A one-dimensional cluster ABC with contact forces

The real line holds one particle A of mass 1, one particle B of mass 1 and a fixed centre C. H = Σpᵢ²/2mᵢ + Σgᵢⱼδ(xᵢ − xⱼ) over three pairs (ħ = 1), where g(AB) = −2, g(AC) = −4 and g(BC) = −1. Is ABC stable, and where is the bottom E of its spectrum?

Decimal bounds, including those on the margin of stability, are rounded outwards (lower ones down, upper ones up). Percentages come from the printed bounds.

A pair of reduced mass μ has the cusp exp(−κ|x|), with κ = −μg: κ(AB) = 2 × 1/2 = 1, κ(AC) = 4 × 1 = 4 and κ(BC) = 1 × 1 = 1. So AB is bound at −½ × 1 × 2 = −1, AC is bound at −½ × 4 × 4 = −8 and BC is bound at −½ × 1 × 1 = −1/2.

Share each particle's kinetic energy equally among its attractive pairs (two for A, two for B), which then have reduced masses μ(AB) = 1, μ(AC) = 2 and μ(BC) = 2. That gives E ≥ −Σμg²/2 = −19.

Barta: E is at least the least Hψ/ψ of any positive ψ. The product ψ of the three cusps cancels every δ, and decays in each gap at the rate a = Σκ of the pairs spanning it. With vᵢ = −∂ᵢ ln ψ/mᵢ, the three orderings up to reflection have
ordering | a | v | Hψ/ψ = −Σ½mv² | probability
ABC | 5, 5 | −5, 0, 0 | −25/2 | 1/6
ACB | 5, 2 | −5, 0, 2 | −25/2 − 2 = −29/2 | 5/12
BAC | 2, 5 | −2, −3, 0 | −2 − 9/2 = −13/2 | 5/12
The least value, in ACB, proves E ≥ −29/2 = −14.5000. The probabilities go as 1/Πa, and averaging gives E ≤ −65/6 ≤ −10.8333.

The v need not be a gradient. Squaring ∂ᵢ + mᵢvᵢ proves E ≥ −max Σ½mv² whenever the separation speeds of two neighbours, before and after their exchange, add up to at least −2g: 4 for AB, 8 for AC and 2 for BC. The centre C keeps v = 0. The optimum rounds to this, with v reversed and negated in mirror images.
ordering | v | Σ½mv²
ABC | −4.74, −0.05, 0 | 11.23505
ACB | −4.32, 0, 1.95 | 11.23245
BAC | −2.99, −3.68, 0 | 11.24125
In ACB, for instance, AC has 4.32 + 3.68 = 8 with CAB and CB has 1.95 + 0.05 = 2 with ABC. Hence E ≥ −11.24125.

For an upper bound, let the rate in a gap depend freely on the two groups that it separates: a = 4.7 for A–BC, 2.2 for B–AC and 5.6 for C–AB.
ordering | probability | v | Σ½mv² | contacts Σga
ABC | 0.1760 | −4.7, −0.9, 0 | 11.45 | −9.4 − 5.6 = −15
ACB | 0.4480 | −4.7, 0, 2.2 | 13.47 | −18.8 − 2.2 = −21
BAC | 0.3760 | −2.2, −3.4, 0 | 8.200 | −4.4 − 22.4 = −26.8
The unrounded entries give E ≤ −10.9940, and sums of 3, 8 and 24 such functions give −11.0374, −11.0816 and −11.0883 (0.48 s).

Against E ≤ −11.0883, relative gaps are 71% for shared kinetic energy, 31% for Barta and 1.3% for the unrounded v, whose bound is −11.2358 (7 ms). Uncertified, the optimum's multipliers (and the trial state) give probability 0.486 (0.466) to ACB, 0.315 (0.353) to BAC and 0.199 (0.181) to ABC, while ⟨δ⟩ is 1.88 (1.76) for AB, 4.20 (4.17) for AC and 1.90 (1.97) for BC.

Thresholds are −8 for B + AC, −1 for C + AB and −1/2 for A + BC. So ABC is stable, by at least 3.0883 and at most 3.2358, against B + AC.